Two bosons on a ring with two barriers

Two bosons (ħ = m = 1) move in the continuum on a ring of circumference 10, with −5 ≤ x ≤ 5, in the potential v(x) = 2χ[−2.75, −2.25] + 0.5χ[2.25, 2.75], where χ is 1 on its interval and 0 elsewhere. They have the softened dipolar repulsion w(r) = 1/(r² + 1)^(3/2) along the chord r = (10/π)|sin(πΔx/10)|. E is the lowest level without flux. What does a flux Φ of half a quantum do?

Bounds, including those on w and one-particle levels, are rounded outwards (lower ones down, upper ones up). Tabulated gaps come from the printed numbers.

The lowest one-particle levels are:
Φ | orbital | free wavenumber | energy to first order in v | certified at least
0 | 1 | 0 | 0 + 0.125 | 0.070
0 | 2, 3 | ±(1/5)π | 0.197 + 0.125 ± 0.123 | 0.199, 0.380
0 | 4, 5 | ±(2/5)π | 0.790 + 0.125 ± 0.117 | 0.797, 1.017
½ | 1, 2 | ±(1/10)π | 0.049 + 0.125 ± 0.075 | 0.090, 0.147
Dropping w gives E ≥ 2 × 0.070 = 0.140, and w ≥ w(10/π) ≥ 0.026 raises that to 0.166.

A preliminary trial state gives E ≤ 0.27. Bazley's inequality w ≥ P[P(w + c)⁻¹P]⁻¹P − c holds for any projection P and shift c > 0. If P keeps the orbital products with energy under the cutoff 0.27 + c, all others stay at or above 0.27, and a finite matrix gives the bound. For the orbitals (1,1) alone, ⟨w⟩ ≈ 0.231 would become 1/4.966 − 0.1 ≈ 0.101 at c = 0.1. The cutoff 0.37 keeps (1,1) and (1,2), where 1/(w + 0.1) ≈ [[4.966, 0], [0, 3.166]]. From unrounded entries and orbital energies, H becomes [[0.2418, 0], [0, 0.4854]], which gives 0.241. The best trial state's main configurations in the first eight orbitals have these uncertified weights.
orbitals | energy | in that matrix's lowest state | in the best trial state
(1,1) | 2 × 0.070 = 0.140 | 1.0000 | 0.8188
(2,2) | 2 × 0.199 = 0.398 | left out | 0.1529
(1,3) | 0.070 + 0.380 = 0.450 | left out | 0.0149
(3,3) | 2 × 0.380 = 0.760 | left out | 0.0120
(4,4) | 2 × 0.797 = 1.594 | left out | 0.0005
(2,4) | 0.199 + 0.797 = 0.996 | left out | 0.0005
(5,5) | 2 × 1.017 = 2.034 | left out | 0.0003
all others | – | under 0.0005 | 0.0001

Rayleigh–Ritz gives upper bounds, and gaps are relative to w's effect, 0.128.
c | cutoff | states | lower | upper | gap | time
0.1 | 0.37 | 2 | 0.24 | 0.38 | 109% | 40 ms
0.7 | 0.97 | 7 | 0.2657 | 0.2699 | 3.3% | 40 ms
3 | 3.27 | 26 | 0.26760 | 0.26791 | 0.24% | 40 ms
10 | 10.27 | 85 | 0.267679 | 0.267706 | 0.021% | 60 ms
30 | 30.27 | 249 | 0.267680 | 0.267701 | 0.016% | 0.12 s
At the fixed cutoff 10.27, c = 0.5 gives 0.267621, c = 5 gives 0.267674, c = 10 gives 0.267679 and c = 11 gives only the omitted states' 10.27 − 11 = −0.73. Altogether 0.267680 ≤ E ≤ 0.267701. Even without w, the enclosures of the orbital energies would leave a gap of 1.9×10⁻⁵.

The same method encloses the other state.
state | bound without w | main orbitals and weight | lower | upper | minus E
lowest level at Φ = ½ | 0.180 | (1,1), 65% | 0.302013 | 0.302029 | [0.034312, 0.034349]
The flux raises the ground state by between 0.034312 and 0.034349.

Other repulsions give:
w | ground state at Φ = 0 | at Φ = ½ | shift
0.1/(r² + 1)^(3/2) | [0.16192, 0.16195] | [0.20447, 0.20449] | [0.04252, 0.04257]
0.25/(r² + 1)^(3/2) | [0.18864, 0.18867] | [0.23156, 0.23158] | [0.04289, 0.04294]
0.5/(r² + 1)^(3/2) | [0.22238, 0.22241] | [0.26251, 0.26253] | [0.04010, 0.04015]
1.5/(r² + 1)^(3/2) | [0.30005, 0.30008] | [0.33106, 0.33108] | [0.03098, 0.03103]